The equation of state of the ionic Hubbard model on a chain with triangles, four-rings and five sites per cell

Spin-½ electrons move on an infinite one-dimensional lattice with sites A, B, C, D and E in each cell. Each cell's bonds, with the far end's cell offset in brackets, are of four types:
  α: A–B, A–E
  β: A–D, A–D(1)
  γ: B–C, C–E
  δ: D–E, B–D(1)
Coordination numbers are 4 for A and D, 3 for B and E, and 2 for C.

  H = −Σ_bonds t T_ij + Σ_sites [U d_i + ε n_i],

with T_ij = Σ_σ (c†_iσ c_jσ + h.c.), n_i = n_i↑ + n_i↓ and d_i = n_i↑ n_i↓. Here t = 1 and U = 6; ε = −3 on A; ε = 3 on B, C, D and E. Let e(n) be the ground-state energy per site at n electrons per site. What do bounds on it prove about the chemical potential, the charge gap at n = 2/5 and phase separation?

Bounds are rounded outwards (lower ones down, upper ones up), and a tiny safety margin can shift even round values. Percentages come from the printed numbers.

Lower bounds come from Anderson's argument. In a symmetry-averaged state equivalent terms have equal means, so one cell of H − μ Σ n_i has the same mean as any cluster operator h with the same total coefficient for each type of term. That mean is at least the lowest level of h over all particle numbers. The equivalent sites are B ~ E. The coefficients are optimized on the sites A0 B0 C0 D1, and then on A0 B0 C0 D0 E0 D1 E1, there with T_ij and S_i·S_j allowed on further pairs (S_i the spin at i), in 2 s a point. Sites are named by position, so B1 is site B of cell 1. Upper bounds are from matrix-product states of bond dimension up to 56. The gap between the two is given relative to the energy that the upper bound gains over uncorrelated sites, filled at random so as to minimize just the on-site terms.

At n = 2/5, with sites numbered from 1 as listed, the coefficients on four sites, at μ = −0.95, round to
  h = −2 T_12 − 2 T_14 − 2 T_23 − 2 T_24 + 6 d_1 + 12 d_2 + 6 d_3 + 6 d_4 − 2.05 n_1 + 7.9 n_2 + 3.95 n_3 + 3.95 n_4.
With 0, 1, 2, … electrons the lowest levels are about 0.00, −3.255, −3.255, 0.26, 6.34, 13.79, 23.78, 36.70, 57.50. The proved minimum gives e ≥ [−3.2552 − 0.95 × 2]/5 ≥ −1.0311.

The table's other lower bounds, including all those on 7 sites, come from separate certificates that are not shown. Unless stated otherwise, what follows uses the better lower bound in each row. Each certificate holds at every density, as a line of slope μ below e(n).
n | lower bound, 4 sites | lower bound, 7 sites | upper bound | uncorrelated sites | gap | the better bound's line
1/5 | −0.8145 | −0.7689 | −0.7495 | −0.6000 | 13% | −0.4747 − 1.471n
2/5 | −1.0311 | −0.8467 | −0.8176 | 0 | 3.6% | −1.5259 + 1.698n
4/5 | −0.1200 | 0.1124 | 0.1916 | 1.2000 | 7.9% | −2.858 + 3.713n
1 | 0.7051 | 0.9109 | 0.9988 | 1.8000 | 11% | −3.2831 + 4.194n
6/5 | 1.7985 | 1.9399 | 1.9723 | 2.4000 | 7.6% | −6.4301 + 6.975n
8/5 | 5.3281 | 5.3825 | 5.4030 | 6.0000 | 3.4% | −10.0495 + 9.645n
9/5 | 7.3999 | 7.4197 | 7.4304 | 7.8000 | 2.9% | −11.7629 + 10.657n
Exactly, e(0) = 0 and e(2) = 9.6.

Since e is convex, its slopes on either side of n lie between those of any chords to a lower and a higher density. The best chords give:
  n = 1/5: μ ≥ (−0.7689 − 0)/0.2 ≥ −3.85 and μ ≤ (−0.8176 + 0.7689)/0.2 ≤ −0.24
  n = 2/5: μ ≥ (−0.8467 + 0.7495)/0.2 ≥ −0.49 and μ ≤ (0.1916 + 0.8467)/0.4 ≤ 2.60
  n = 4/5: μ ≥ (0.1124 + 0.8176)/0.4 ≥ 2.32 and μ ≤ (0.9988 − 0.1124)/0.2 ≤ 4.44
  n = 1: μ ≥ (0.9109 − 0.1916)/0.2 ≥ 3.59 and μ ≤ (1.9723 − 0.9109)/0.2 ≤ 5.31
  n = 6/5: μ ≥ (1.9399 − 0.9988)/0.2 ≥ 4.70 and μ ≤ (5.4030 − 1.9399)/0.4 ≤ 8.66
  n = 8/5: μ ≥ (5.3825 − 1.9723)/0.4 ≥ 8.52 and μ ≤ (7.4304 − 5.3825)/0.2 ≤ 10.24
  n = 9/5: μ ≥ (7.4197 − 5.4030)/0.2 ≥ 10.08 and μ ≤ (9.6 − 7.4197)/0.2 ≤ 10.91
The charge gap at n = 2/5, the jump of the slope, is at most 2.60 + 0.49 = 3.09. Chords cannot show that it is positive.

If two densities coexist, e is linear between them. That rules out these pairs, and any that enclose them:
  0 and 2/5: mixed with weights 1/2 and 1/2, they have energy at least −0.4234, but e(1/5) ≤ −0.7495;
  1/5 and 4/5: mixed with weights 2/3 and 1/3, they have energy at least −0.4752, but e(2/5) ≤ −0.8176;
  2/5 and 1: mixed with weights 1/3 and 2/3, they have energy at least 0.3250, but e(4/5) ≤ 0.1916;
  4/5 and 6/5: mixed with weights 1/2 and 1/2, they have energy at least 1.0261, but e(1) ≤ 0.9988;
  1 and 8/5: mixed with weights 2/3 and 1/3, they have energy at least 2.4014, but e(6/5) ≤ 1.9723;
  6/5 and 9/5: mixed with weights 1/3 and 2/3, they have energy at least 5.5931, but e(8/5) ≤ 5.4030;
  8/5 and 2: mixed with weights 1/2 and 1/2, they have energy at least 7.4912, but e(9/5) ≤ 7.4304.

At a given μ the density minimizes e − μn. A line a + sn and a trial value Φ of e − μn then require a + (s − μ)n ≤ Φ.
  At μ = 1 the state with n = 2/5 reaches −1.2176, so n ≥ (−1.2176 + 0.4747)/(−1.471 − 1) ≥ 0.30 and n ≤ (−1.2176 + 1.5259)/(1.698 − 1) ≤ 0.45.
  At μ = 3.5 the state with n = 4/5 reaches −2.6084, so n ≥ (−2.6084 + 1.5259)/(1.698 − 3.5) ≥ 0.60 and n ≤ (−2.6084 + 3.2831)/(4.194 − 3.5) ≤ 0.98.
  At μ = 6 the state with n = 6/5 reaches −5.2277, so n ≥ (−5.2277 + 3.2831)/(4.194 − 6) ≥ 1.07 and n ≤ (−5.2277 + 6.4301)/(6.975 − 6) ≤ 1.24.
  At μ = 8 the state with n = 6/5 reaches −7.6277, so n ≥ (−7.6277 + 6.4301)/(6.975 − 8) ≥ 1.16 and n ≤ (−7.6277 + 10.0495)/(9.645 − 8) ≤ 1.48.